Effective mass along ∇z from the ground state's density, in a tetragonal lattice with space group P4̄c2

In the infinite continuum, H = −∇² + (∇²√ρ)/√ρ has ground state √ρ, where

ρ = 1 + 0.35 C₁ − 0.5 C₂ − 0.25 C₃
C₁ = cos x + cos y
C₂ = sin x sin y sin z
C₃ = cos x sin 2z − cos y sin 2z

The coordinates are the phases of the reciprocal basis vectors, in which ∇² = ∂x² + ∂y² + 1.5∂z². For small k along ∇z the lowest band is φ|k|². Bound φ = m/m*, which is also a mean-field condensate's superfluid fraction at this density.

Bounds are rounded outwards (lower ones down, upper ones up). Percentages come from the printed numbers.

For periodic u, the state √ρ exp(iκ(z + u)) has energy κ²J, where J = ⟨ρ|∇(z + u)|²⟩ is a mean over the cell. The best u is exact to order κ², so φ = min J/1.5. Subdividing the cell proves 0.25 ≤ ρ ≤ 1.75, so φ ≥ 0.25. By Cauchy–Schwarz, any conserved current also gives a lower bound. A uniform one gives φ ≥ 1/⟨1/ρ⟩ ≥ 0.77, and straight streamlines (Leggett) the mean of each line's harmonic mean, φ ≥ 0.92. At fixed z, ρ averages to 1, so no u(z) improves on φ ≤ 1.

Any u has a residual r = ∇·ρ∇(z + u), and correcting it would lower J by exactly ⟨r (−∇·ρ∇)⁻¹ r⟩. Replacing ρ there by its extremes puts the minimum between J − R/0.25 and J − R/1.75, where R = ⟨r (−∇²)⁻¹ r⟩. These twelve waves are needed, with −∇²f = tf:

wave | t | mean square
f₁ = sin x sin y cos z | 3.5 | 1/8
f₂ = cos x cos 2z − cos y cos 2z | 7 | 1/2
f₃ = sin 2z | 6 | 1/2
f₄ = sin 2x sin y cos z + sin x sin 2y cos z | 6.5 | 1/4
f₅ = sin 2x sin y sin z − sin x sin 2y sin z | 6.5 | 1/4
f₆ = cos 2x cos 2z − cos 2y cos 2z | 10 | 1/2
f₇ = cos 2x sin 2z + cos 2y sin 2z | 10 | 1/2
f₈ = cos 2x cos 2y sin 2z | 14 | 1/8
f₉ = sin 2x sin y sin 3z − sin x sin 2y sin 3z | 18.5 | 1/4
f₁₀ = sin 4z | 24 | 1/2
f₁₁ = cos x cos y sin 4z | 26 | 1/8
f₁₂ = cos 2x sin 4z + cos 2y sin 4z | 28 | 1/2

∇z·∇C₁ = 0, ∇z·∇C₂ = 1.5 f₁ and ∇z·∇C₃ = 3 f₂. So u = 0 has r = −0.75 f₁ − 0.75 f₂ and R = 0.75²×(1/8)/3.5 + 0.75²×(1/2)/7 ≈ 0.06027, giving 0.839 ≤ φ ≤ 0.978, which gains nothing from below. Next vary u in f₁ and f₂.

−∇·(C₁∇f₁) = (9/4) f₄
−∇·(C₂∇f₁) = (3/8) f₃ − (5/8) f₇ + (7/8) f₈
−∇·(C₃∇f₁) = (3/8) f₅ + (15/8) f₉
−∇·(C₁∇f₂) = 4 f₆
−∇·(C₂∇f₂) = −(5/4) f₅ + (11/4) f₉
−∇·(C₃∇f₂) = 6 f₁₀ − 13 f₁₁ + (7/2) f₁₂

With coefficients c₁ and c₂, J = 1.5 + 0.1875 c₁ + 0.75 c₂ + 0.4375 c₁² + 3.5 c₂². Near its minimum, u = −0.21 f₁ − 0.11 f₂ has J ≈ 1.4398 and
r = −0.015 f₁ + 0.02 f₂ − 0.039375 f₃ + 0.165375 f₄ + 0.0490625 f₅ + 0.154 f₆ + 0.065625 f₇ − 0.091875 f₈ − 0.2496875 f₉ − 0.165 f₁₀ + 0.3575 f₁₁ − 0.09625 f₁₂.
Then R ≈ 0.00498 (its largest parts being 24% from f₆, 21% from f₄ and 17% from f₉), so 0.946 ≤ φ ≤ 0.958. The best u has the symmetry of ∇z·∇ρ, and all such waves up to a cutoff give:

symmetrized waves in u | J/1.5 ≤ | φ ≥ | φ ≤ | width/(1 − φ) | time
9 with t ≤ 7 | 0.9589 | 0.9488 | 0.9575 | 20% | 0.8 ms
20 with t ≤ 13 | 0.9578 | 0.9512 | 0.9569 | 13% | 0.7 ms
45 with t ≤ 23 | 0.9571 | 0.9528 | 0.9565 | 8.4% | 2 ms
101 with t ≤ 38.5 | 0.95588 | 0.95551 | 0.95583 | 0.72% | 6 ms
223 with t ≤ 64 | 0.955766 | 0.955737 | 0.955762 | 0.057% | 25 ms
456 with t ≤ 104 | 0.9557571 | 0.9557541 | 0.9557567 | 0.0059% | 47 ms

So 1.0462913 ≤ m*/m ≤ 1.0462943. Second order in ρ − 1 gives 1 − 0.06027/1.5, which is provably too high, by about 9.2% of 1 − φ. Along ∇x, φ lies in [0.9194, 0.9195], so that direction is heavier.

Changing the modulation gives:

ρ | second order | certified φ
1 + 0.175 C₁ − 0.25 C₂ − 0.125 C₃ | 0.9900 | [0.9897, 0.9898]
1 − 0.5 C₂ − 0.25 C₃ | 0.9598 | [0.9578, 0.9579]
1 + 0.35 C₁ − 0.25 C₃ | 0.9732 | [0.9713, 0.9714]
1 + 0.35 C₁ − 0.5 C₂ | 0.9866 | [0.9853, 0.9854]